Weighted cluster bounds for the Hubbard model on the checkerboard lattice at n = 1

Spin-½ electrons move on an infinite two-dimensional lattice with sites A and B in each cell. Each cell's bonds, with the far end's cell offset in brackets, are of two types:
  α (sides): A–B, A–B(1,0), B–A(0,1), A–B(1,−1), with t = 1
  β (diagonals): A–A(1,0), B–B(0,1), with t = 0.25
Each site has six bonds.

  H = −Σ_bonds t T_ij + Σ_sites U d_i,

with T_ij = Σ_σ (c†_iσ c_jσ + h.c.), n_i = n_i↑ + n_i↓ and d_i = n_i↑ n_i↓. Here U = 2. There is n = 1 electron per site, and e is the ground-state energy per site. How well do clusters of 2 to 8 sites, and stars, bound e from below?

Bounds are rounded outwards (lower ones down, upper ones up), and levels are rounded down unless marked “about”. Unless stated otherwise, gaps and percentages come from the printed numbers.

Single bonds. Sharing each site's terms equally among its bonds writes H as a sum of two-site operators h.
  α, 4 per cell: h = −T_12 + (1/3)(d_1 + d_2). Its covalent and even ionic singlets form [[0, −2], [−2, 1/3]]. With N = 0 to 4 electrons the lowest levels are 0, −1, 1/6 − (1/6)√145 ≥ −1.8403, −2/3 and 2/3.
  β, 2 per cell: h = −0.25 T_12 + (1/3)(d_1 + d_2). Its covalent and even ionic singlets form [[0, −0.5], [−0.5, 1/3]]. The levels are 0, −0.25, 1/6 − (1/6)√10 ≥ −0.3604, 1/12 and 2/3.
The minima add, so e ≥ [4 × (−1.8403) + 2 × (−0.3604)]/2 = −4.0410.

Stars. Give each site its own terms, with μ = 1, and half of each of its bonds. Its neighbours then enter through a single orbital 2, with hopping ½√(Σt²).
  Σt² = 4 × 1² + 2 × 0.25², so h = −√1.03125 T_12 + 2 d_1 − n_1, with lowest levels 0, −0.5 − 0.125√82 ≥ −1.6320, −0.5 − 0.25√70 ≥ −2.5917, −0.5 − 0.125√82 ≥ −1.6320 and 0 for N = 0 to 4.
So e ≥ [2 × (−2.5917) + 1 × 2]/2 = −1.5917.

Upper bounds come from trial states. Uncorrelated sites, filled at random so as to minimize just the on-site terms, have energy 0. A Hartree–Fock state (local spins up to 0.09, hardly any net spin) gives e ≤ −1.1668. Separate strips holding 7/9 of the bonds, in matrix-product states of bond dimension 50, give e ≤ −1.0166. A gap is the distance from a lower bound to −1.1668, relative to the energy 1.1668 gained over the uncorrelated sites.

Anderson's clusters. Averaging a ground state over the lattice's symmetries keeps its energy and gives equivalent terms equal means. All sites are equivalent. So if a cluster operator h has the same total coefficient, for each type of term, as one cell of H − μ Σ n_i, then 2e − 2μ = ⟨h⟩, which is at least the lowest level λ of h over all sectors of particle number and Sᶻ. Each bound has its own best μ, and a cluster's means refer to a mixture of the lowest states of h with the right density. The table gives the lower bound on e when each total is shared equally, and when the shares are optimized. Sites are named by position, so B10 is site B of cell (1,0).
row | sites | shape | bonds | largest sector | equal weights | optimized | gap | seconds
(a) | A01 B10 A11 | triangle | 2α 1β | 9 | −2.4474 | −2.3723 | 103% | <0.1
(b) | A01 B10 A11 B11 | complete graph | 4α 2β | 36 | −1.6705 | −1.6705 | 43% | <0.1
(c) | A01 B01 B10 A11 B11 | four triangles, one dangling site | 5α 2β | 100 | −1.8402 | −1.6276 | 39% | 0.3
(d) | A01 B01 A02 B10 A11 B11 | four triangles, 4-ring | 7α 2β | 400 | −1.7609 | −1.5973 | 37% | 0.5
(e) | A01 A02 B10 A11 B11 A12 | five triangles | 6α 3β | 400 | −1.7461 | −1.5639 | 34% | 0.7
(f) | A01 A02 B10 A11 B11 A12 B12 | eight triangles | 8α 4β | 1225 | −1.5759 | −1.4854 | 27% | 1
(g) | A01 B01 A02 B10 A11 B11 A12 B12 | eight triangles, 4-ring | 10α 4β | 4900 | −1.6003 | −1.4763 | 27% | 11
With equal weights (c), (d), (e) and (g) each lose to some smaller cluster. Optimized, (e) with 6 sites beats every equal-weight row.

Number the sites as listed, from 1. Row (a) has bonds α 12 23, β 13. Its optimized weights, at μ = 2, round to
  h = −4(T_12 + T_23)/2 − 0.5 T_13 + 4 d_2 − (n_1 + n_3)/2 − 3 n_2.
With 0, 1, 2, … electrons the lowest levels are about 0.00, −5.00, −8.745, −8.745, −8.745, −7.00, −4.00. The proved minimum gives e ≥ [−8.7446 + 2 × 2]/2 = −2.3723.

Row (d) has bonds α 12 14 16 23 36 45 56, β 15 46. Its optimized weights, at μ = 1.68, round to
  h = −1.02(T_12 + T_36)/2 − 1.04(T_14 + T_56)/2 − 1.05 T_16 − 0.44 T_23 − 0.45 T_45 − 0.5(T_15 + T_46)/2 + 2.59(d_1 + d_6)/2 + 0.71(d_2 + d_3)/2 + 0.7(d_4 + d_5)/2 − 1.91(n_1 + n_6)/2 − 0.48(n_2 + n_3)/2 − 0.97(n_4 + n_5)/2.
The levels are about 0.00, −2.52, −4.74, −5.49, −6.16, −6.37, −6.554, −6.509, −6.43, −6.12, −5.75, −4.40, −2.72. The proved minimum gives e ≥ [−6.5545 + 1.68 × 2]/2 ≥ −1.5973.

Row (e) has bonds α 13 15 25 34 45 56, β 14 26 35. Its optimized weights, at μ = 1.48, round to
  h = −0.51(T_13 + T_34)/2 − 2(T_15 + T_45)/2 − 1.49(T_25 + T_56)/2 − 0.24 T_14 − 0.26 T_35 + 0.42 d_3 + 3.58 d_5 − 0.48(n_1 + n_4)/2 − 0.45 n_3 − 2.03 n_5.
The levels are about 0.00, −3.19, −5.30, −5.76, −6.088, −6.088, −6.088, −6.088, −6.088, −6.087, −5.94, −4.54, −1.92. The proved minimum gives e ≥ [−6.0879 + 1.48 × 2]/2 ≥ −1.5640. A separate certificate, not shown, has less rounded coefficients, and its own minimum over all particle numbers gives −1.5639.

Row (f) has bonds α 13 15 25 27 34 45 56 67, β 14 26 35 57. In its certificate, at μ = 1.52, h is the sum over rows of the coefficient times the average of the operators.
operators | equal share | mean at equal shares (uncertified) | optimized coefficient, rounded
T_ij on α bonds, total −4:
  T_13, T_27, T_34, T_67 | 1/2 | 1.08 | −1.2
  T_15, T_25, T_45, T_56 | 1/2 | 0.81 | −2.8
T_ij on β bonds, total −0.5:
  T_14, T_26 | 1/2 | 0.03 | −0.25
  T_35, T_57 | 1/2 | 0.03 | −0.25
d_i, total 4:
  d_1, d_2, d_4, d_6 | 4/7 | 0.15 | 0.04
  d_3, d_7 | 2/7 | 0.16 | 0.64
  d_5 | 1/7 | 0.18 | 3.32
n_i, total −3.04:
  n_1, n_2, n_4, n_6 | 4/7 | 1.01 | −0.5
  n_3, n_7 | 2/7 | 0.98 | −0.62
  n_5 | 1/7 | 0.98 | −1.92
The levels are about 0.00, −2.77, −4.50, −5.20, −5.87, −6.015, −6.017, −6.014, −6.011, −6.003, −5.996, −5.72, −5.39, −4.28, −2.08. The proved minimum gives e ≥ [−6.0168 + 1.52 × 2]/2 = −1.4884. A separate certificate with less rounded coefficients gives −1.4854. Equal weights let ⟨T_13⟩ exceed ⟨T_15⟩ by 0.27, and the optimum brings both to about 0.91.

Reweighting (f) gains 0.0905, or 22% of its gap at equal weights. By the unrounded bounds of separate runs, reweighting only T_ij gives 34% of that gain, only d_i gives 1% and only n_i gives 1%. Reweighting all but T_ij gives 28%, all but d_i gives 40% and all but n_i gives 44%.

The gap 0.3186 of (f) splits among the terms of H by the difference of their uncertified means:
term | coefficient per site | mean in the bound | in the best trial state | part of the gap
T_ij on α bonds | −2 | 0.907 | 0.791 | 0.232
T_ij on β bonds | −0.25 | 0.070 | 0.265 | −0.049
d_i | 2 | 0.173 | 0.241 | 0.136

Result: −1.4763 ≤ e ≤ −1.1668, a gap of 27%. The lower bound comes from row (g), by a separate certificate that is not shown.